An off-centre donor in a parabolic wire and a parallel magnetic field

The confinement has ω_x = 2 and ω_y = 2, and B = 0.5 lies along z. In effective atomic units and without spin, H = ½(p + A)² + 2(x − 0.5)² + 2y² − 1/r, with A = (−0.25y, 0.25x, 0). Enclose E, the lowest level with even parity under z → −z, in the 3D continuum.

Bounds, including intermediate ones, are rounded outwards (lower ones down, upper ones up), and each ε up to which W ≥ 0 is proved is rounded down. Gaps and percentages come from the printed numbers.

Expanded, H = H₀ − 1/r with H₀ = ½p² + (65/32)ρ² − 2x + 0.25L_z + 0.5, where ρ² = x² + y². Its normal modes have Ω⁴ − 8.25Ω² + 16 = 0, or Ω = 1.766 and 2.266, and motion along z is free. So its spectrum in the sector starts at E₀ ≈ 2.016.

By the diamagnetic inequality, 0.28(p + A)² − 1/r ≥ −0.5/0.56. The rest of H is at least 1.331, so E ≥ 0.438. Giving 0.28p² to the attraction puts its level n = 1 at −0.5/0.56. Then H₀ − 0.28p² has Ω⁴ − 3.7Ω² + 2.975625 = 0, or Ω = 1.087 and 1.587; and a classical minimum of −7/690, so it's at least 1.326. Together, E ≥ 0.433. From above, the trial function e^(−λr) with nℓ, m = 1s, 0 has ⟨H⟩ = 0.5λ² − λ + 0.5 + 4.0625/λ², and λ = 2 gives E ≤ 1.516.

To prove E ≥ ε, show that H − ε has no negative eigenvalue. For a share t of the kinetic energy, write H − ε = [t(p² + λ²)/2 − 1/r] + W. The bracket is diagonal in the Sturmians, which are Coulomb functions with the common exponent λ and ⟨1/r⟩ = 1. Its entries are tλn − 1, with n = radial nodes + ℓ + 1, so only the first few are negative. If W ≥ 0, then W ≥ WP(PWP)⁻¹PW for any projector P (Aronszajn), and with P on a few Sturmians that leaves a finite matrix. For one function φ, with w = ⟨s, Wφ⟩ on each Sturmian s, the determinant changes sign, so that one negative eigenvalue is lifted, if ⟨φ, Wφ⟩ + Σw²/(tλn − 1) < 0. Sturmians left out of a table have w = 0.

Take t = 0.3, λ = 2.5 and ε = 0.74. Then H₀ − 0.15p² has Ω⁴ − 5.8125Ω² + 7921/1024 = 0, or Ω = 1.4363 and 1.9363; and a classical minimum of −3/890, so it's at least 1.6829. That is at least ε + tλ²/2 = 1.6775, so W ≥ 0. For the single Sturmian φ with nℓ, m = 1s, 0, which L_z annihilates,
  Wφ = [1.75/r − 3.365 + (65/32)ρ² − 2x]φ.
The table has each operator's element between s and φ at λ = 1. By scaling, w is their sum with the weights −3.365/2.5 = −1.346, 2.03125/2.5³ = 0.13 and −2/2.5² = −0.32, plus 1.75 for s = φ.
s (nℓ, m) | overlap | ρ² | x | w | tλn − 1 | w²/(tλn − 1)
1s, 0 | 1 | 2 | 0 | 0.6640 | −0.25 | −1.764
2s, 0 | −√2/2 | −3√2 | 0 | 0.4002 | 0.5 | 0.3203
2p, 1 | 0 | 0 | −1 | 0.3200 | 0.5 | 0.2048
2p, −1 | 0 | 0 | 1 | −0.3200 | 0.5 | 0.2048
3s, 0 | 0 | 2√3 | 0 | 0.4503 | 1.25 | 0.1622
3p, 1 | 0 | 0 | 1/2 | −0.1600 | 1.25 | 0.02048
3p, −1 | 0 | 0 | −1/2 | 0.1600 | 1.25 | 0.02048
3d, 0 | 0 | −√6 | 0 | −0.3184 | 1.25 | 0.08110
4s, 0 | 0 | −1 | 0 | −0.1300 | 2 | 0.008450
4d, 0 | 0 | 1 | 0 | 0.1300 | 2 | 0.008450
The last column and ⟨φ, Wφ⟩ = 0.6640 add up to −0.069 < 0. That lifts the bracket's only negative entry, so E ≥ 0.74.

Now P takes all Sturmians with n ≤ N. The upper bound is Rayleigh–Ritz's in the same shells, with its own λ, and both are checked in interval arithmetic.
N | functions | λ | t | lower | upper | gap/binding | seconds, given λ
1 | 1 | 2.5 | 0.3 | 0.74 | 1.52 | 0.70 | 0.02
2 | 4 | 3 | 0.22 | 0.78 | 1.11 | 0.30 | 0.02
3 | 10 | 2.5 | 0.275 | 0.851 | 0.991 | 0.13 | 0.02
5 | 35 | 2.5 | 0.266 | 0.890 | 0.918 | 0.025 | 0.04
7 | 84 | 4 | 0.122 | 0.9026 | 0.9082 | 0.0050 | 0.08
10 | 220 | 4 | 0.122 | 0.90571 | 0.90618 | 4.2e-4 | 0.4
14 | 560 | 4 | 0.122 | 0.906009 | 0.906033 | 2.2e-5 | 3
With E₀ ≈ 2.0155644, the binding energy obeys 1.109531 ≤ E₀ − E ≤ 1.109556, and relative gaps use its lower end. The earlier lower bounds fall short of the best upper one by 42% (diamagnetic inequality), 43% (shared kinetic energy) and 15% (one-function projection). For a host like InP (mass 0.08, permittivity 12.5) the energy unit is 13.9 meV, so this level lies about 15.4 meV below E₀ at 4.81 T.

Keeping only the lowest angular momenta, at N = 10 and the same λ, with t searched afresh:
max ℓ | its weight in ψ at N = 14 (uncertified) | lower | upper
0 | 0.8385 | 0.69 | 1.34
1 | 0.1107 | 0.838 | 1.02
2 | 0.0375 | 0.878 | 0.950
3 | 0.0090 | 0.895 | 0.921
4 | 0.0027 | 0.9004 | 0.9131

At N = 10 and λ = 4, a small t leaves more Sturmians with tλn < 1, and a large t makes W ≥ 0 fail sooner:
t | 1/(tλ) | W ≥ 0 is proved up to ε = | lower
0.01 | 25.0 | 1.925 | none found
0.03 | 8.33 | 1.744 | 0.893
0.07 | 3.57 | 1.383 | 0.9046
0.122 | 2.05 | 0.911 | 0.90571
0.24 | 1.04 | −0.166 | −0.17

The best Ritz function's moments (uncertified), with the first trial's in brackets, are ⟨1/r⟩ ≈ 1.51 (2.00), ⟨x²⟩ ≈ 0.334 (0.250), ⟨y²⟩ ≈ 0.204 (0.250), ⟨z²⟩ ≈ 0.539 (0.250), ⟨x⟩ ≈ 0.340 (0) and ⟨L_z⟩ ≈ −0.0294 (0).

The sector's lowest level of H + gx is concave in g, and its slope is the mean ⟨x⟩. So the chords between lower bounds at ±g and E ≤ 0.906033 enclose that mean.
g | lower at g | lower at −g | mean ≥ | ≤
0.6 | 1.075576 | 0.664640 | 0.28 | 0.41
0.06 | 0.926045 | 0.885256 | 0.333 | 0.347
0.006 | 0.908045 | 0.903964 | 0.3353 | 0.3449